Bounds on the magnetization curve of the spin-1 Heisenberg antiferromagnet on the J₁–J₂ face-centred cubic lattice, J = (1, 1/2)

Spins 1 sit on the infinite J₁–J₂ face-centred cubic lattice. Its 3D cell has one site (A), and A(1,0,0) is A shifted by (1,0,0) cells. Each cell's nine bonds form two symmetry classes:
class 1, J₁ = 1: A–A(1,0,0), A–A(0,1,0), A–A(0,0,1), A–A(1,−1,0), A–A(1,0,1), A–A(0,1,1) (first neighbours, making a connected net)
class 2, J₂ = 1/2: A–A(1,1,1), A–A(1,−1,1), A–A(1,−1,−1) (second neighbours, making separate nets)
H = Σ J Sᵢ·Sⱼ − h Σ Sᶻᵢ counts each bond once, with ħ = 1. Bound the ground-state energy per site e at every h ≥ 0, and the field h* at which all spins become polarized.

Decimal bounds and ranges are rounded outwards (lower ends down, upper ends up). Gaps come from the rounded bounds.

Let c₁, c₂ be the mean of ⟨S·S⟩ over each class, and m that of ⟨Sᶻ⟩. Then e = 6c₁ + (3/2)c₂ − hm. A piece with total spin T has Tᶻ ≤ T, so any rising line under its levels, plotted against T, is an operator inequality in Tᶻ. Averaged over the piece's symmetry copies, it holds for these means in any state. S₁, S₂, … are a piece's spins as listed, and a sum of spins shares its letter with its quantum number.

The bond A–A(1,0,0) has levels −2, −1, 1 at T = 0, 1, 2, so c₁ ≥ max[−2, 2m − 2, 4m − 3].
The bond A–A(1,1,1) likewise gives c₂ ≥ max[−2, 2m − 2, 4m − 3].
(a) On the 6-site simplex {A, A(1,0,0), A(0,0,−1), A(1,−1,0), A(0,−1,−1), A(1,−1,−1)}, T = S₁+…+S₆ gives (the sum of all pairs' products among S₁, S₂, S₃, S₄, S₅, S₆) = (1/2)T(T+1) − 6. Its lowest level for each T is −6, −5, −3, 0, 4, 9, 15 at T = 0, 1, 2, 3, 4, 5, 6, and Tᶻ averages to 6m. So
  12c₁ + 3c₂ ≥ max[−6, 6m − 6, 12m − 7, 18m − 9, 24m − 12, 30m − 16, 36m − 21].

Minimizing e under these, with c₁ ≤ 1, c₂ ≤ 1 and |m| ≤ 1, gives a broken line:
h | optimal c₁, c₂ | optimal m | e ≥
0 to 3 | 0, −2 | 0 | −3
3 to 6 | 0, −5/3 | 1/6 | −5/2 − (1/6)h
6 to 9 | 1/12, −4/3 | 1/3 | −3/2 − (1/3)h
9 to 12 | 1/4, −1 | 1/2 | −(1/2)h
12 to 15 | 5/12, −1/3 | 2/3 | 2 − (2/3)h
15 to 18 | 2/3, 1/3 | 5/6 | 9/2 − (5/6)h
above 18 | 1, 1 | 1 | 15/2 − h
As e is concave in h, and its slope is at least −1, only the corners need proof, each by a positive combination of the inequalities. For example:
  h = 0: e = (3/2)(4c₁ + c₂) ≥ −3
  h = 9: e = (3/2)(4c₁ + c₂ − 6m) ≥ −9/2
  h = 18: e = (3/2)(4c₁ + c₂ − 12m) ≥ −21/2

Trial states give upper bounds. In the cone state the spins have an azimuth advancing by 0°, 0° and 180° per cell along the axes, and one polar angle θ. So e ≤ −(3/2) sin²θ + (15/2) cos²θ − h cos θ, which is least at cos θ = (1/18)h, up to 1.
State 1 has all spins up: c₁ = 1, c₂ = 1 and m = 1, so e ≤ 15/2 − h.

The pieces are added one at a time below. Gaps are relative to 1.500, the size of the trial energy at h = 0. The last column is what the inequalities allow once e is at most the trial energy, before that is rounded.
h | e ≥ from bonds | with (a) | e ≤ | gap | m over its saturated value
0 | −15.000 | −3.000 | −1.500 (cone) | 100% | ≤ 0.34
5 | −15.000 | −3.334 | −2.194 (cone) | 76% | ≤ 0.55
10 | −15.000 | −5.000 | −4.277 (cone) | 48% | 0.19 to 0.75
15 | −15.000 | −8.000 | −7.750 (cone) | 17% | 0.58 to 0.92

Above h = 18 the lower bound equals the polarized state's energy, so h* ≤ 18. The cone is lower than that state up to h = 18. So h* = 18 exactly.